Sturmian bounds for LiHe₂H₃⁹⁺ as a piece of the face-centred cubic lattice

Nuclei 1–6, of charges 2, 2, 1, 1, 3, 1, are fixed at (0,1,0), (1,0,0), (1,2,0), (2,1,0), (2,2,1) and (3,3,1), in units of 1.2/√2. An electron in ℝ³, at distances r₁, …, r₆ from them, has H = −½Δ − 2/r₁ − 2/r₂ − 1/r₃ − 1/r₄ − 3/r₅ − 1/r₆ in atomic units. We enclose its ground energy E.

Bounds are rounded outwards (lower ones down, upper ones up), and the ratios Mv/v up for E's lower bound and down for its upper one. Gaps and percentages of −E come from the printed bounds.

The point group Cs makes the sites within {1,2} and {3,4} equivalent. The table gives the distances Rᵢⱼ, the potential of the other charges Zⱼ, and ⟨H⟩ (rounded up) in each nucleus's own 1s orbital. Distances, overlaps and matrices are shown rounded, but used unrounded.
site | to 1 | to 2 | to 3 | to 4 | to 5 | to 6 | Σ Zⱼ/Rᵢⱼ | 1s energy
1 | 0 | 1.2 | 1.2 | 1.70 | 2.08 | 3.17 | 4.85 | −6.77
3 | 1.2 | 1.70 | 0 | 1.2 | 1.2 | 2.08 | 6.66 | −6.03
5 | 2.08 | 2.08 | 1.2 | 1.2 | 0 | 1.2 | 4.42 | −8.91
6 | 3.17 | 3.17 | 2.08 | 2.08 | 1.2 | 0 | 4.72 | −4.66
Site 5 gives E ≤ −8.91, and merging all 10 units of charge gives E ≥ −50.

In the inner product of −½Δ + k²/2, k/rᵢ = Σₙ Pᵢₙ/n, where Pᵢₙ projects on the n² Sturmians of shell n about site i (hydrogen orbitals, all with exponent k). So H ≥ −k²/2 exactly when K = Σ ZᵢPᵢₙ/n is at most k (Birman–Schwinger). Past shell N, replacing 1/n by 1/(N+1) raises K and gives a lower bound on E, while replacing it by 0 gives an upper bound. As Σₙ Pᵢₙ = 1, either leaves a finite matrix.

For N = 1, K ≤ 5 + ½Σ ZᵢPᵢ₁, and that sum's nonzero eigenvalues are those of Mᵢⱼ = S(Rᵢⱼ)Zⱼ, with the overlap S(R) = (1+kR)e^(−kR). For a positive v, the top one lies between the least and greatest (Mv)ᵢ/vᵢ (Collatz–Wielandt). At k = 6.6, S(1.2) = 0.0032 and the rest are under 0.0005. With v = 1 the greatest ratio is 3.010. So K ≤ 5 + 3.010/2 ≤ 6.6, and E ≥ −21.78.
For the upper bound, K ≥ Σ ZᵢPᵢ₁. At k = 3, S(1.2) = 0.126, S(1.70) = 0.037, S(2.08) = 0.014 and S(3.17) = 0.00077. Here are M, with its columns summed over equivalent sites, and a v:
M | 1,2 | 3,4 | 5 | 6 | v | Mv/v
1 | 2.251 | 0.163 | 0.043 | 0.001 | 0 | –
3 | 0.326 | 1.126 | 0.377 | 0.014 | 1 | 3.011
5 | 0.057 | 0.251 | 3 | 0.126 | 5 | 3.050
6 | 0.003 | 0.028 | 0.377 | 1 | 0 | –
So K reaches 3.011 ≥ 3, and E ≤ −4.5.

More shells, with k tuned, give these bounds in interval arithmetic. Only functions invariant under Cs are needed, as the ground state is positive.
N | functions | tail 10/(N+1) | lower | upper | gap/(−E) | time
1 | 4 | 5 | −21.2 | −4.7 | 185% | 20 ms
2 | 18 | 10/3 | −14.3 | −5.5 | 99% | 10 ms
3 | 48 | 5/2 | −11.5 | −6.7 | 54% | 20 ms
4 | 100 | 2 | −10.3 | −7.6 | 30% | 30 ms
6 | 294 | 10/7 | −9.39 | −8.53 | 9.6% | 70 ms
8 | 648 | 10/9 | −9.18 | −8.79 | 4.4% | 0.4 s
11 | 1584 | 5/6 | −9.09 | −8.92 | 1.9% | 2.5 s
From N = 6 to 11 the gap falls like N^−2.7. The upper bound passes site 5's −8.91 by N = 11. An uncertified Ritz calculation in 321 Gaussians gives −9.02.

A cut only misprices the weight beyond it. Here, uncertified, are the N = 11 trial state's weights ⟨Pᵢₙ⟩ in percent, the Gaussians' ⟨1/rᵢ⟩ = −∂E/∂Zᵢ, and the same derivative of the N = 2 lower bound.
site | n=1 | 2 | 3 | 4 | 5 | 6 | 7 | 8 | n>8 | ⟨1/rᵢ⟩ | at N=2
1 | 0.3 | 1.1 | 4.2 | 11.8 | 21.5 | 22.1 | 12.1 | 6.8 | 20.1 | 0.520 | 1.77
3 | 3.1 | 13.4 | 29.7 | 27.9 | 10.1 | 5.1 | 2.6 | 1.8 | 6.3 | 0.914 | 1.78
5 | 80.7 | 15.2 | 2.8 | 0.8 | 0.3 | 0.1 | <0.1 | <0.1 | 0.1 | 2.85 | 5.31
6 | 0.7 | 6.2 | 23.4 | 34.2 | 18.1 | 5.8 | 2.8 | 2.1 | 6.7 | 0.787 | 1.78
So ⟨−½Δ⟩ ≈ −9.020 + 4×0.520 + 2×0.914 + 3×2.85 + 0.787 ≈ 4.2. Cutting only some sites from 8 shells to 2 drops the lower bound from −9.179 to −12.07 for {1,2} (32% of −E), −9.883 for {3,4} (7.9%), −9.533 for {6} (4.0%) and −9.199 for {5} (0.22%).

Changing the charge of {1,2}, at N = 8:
charge | E
0.5 | [−7.59, −7.39]
1 | [−8.12, −7.84]
1.5 | [−8.65, −8.31]
2 | [−9.18, −8.79]
2.5 | [−9.75, −9.34]
3 | [−11.06, −10.53]
E is concave in it, with slope −2⟨1/r₁⟩. So the chords from 2 to 0.5 and 2.5 prove 0.40 ≤ ⟨1/r₁⟩ ≤ 0.960.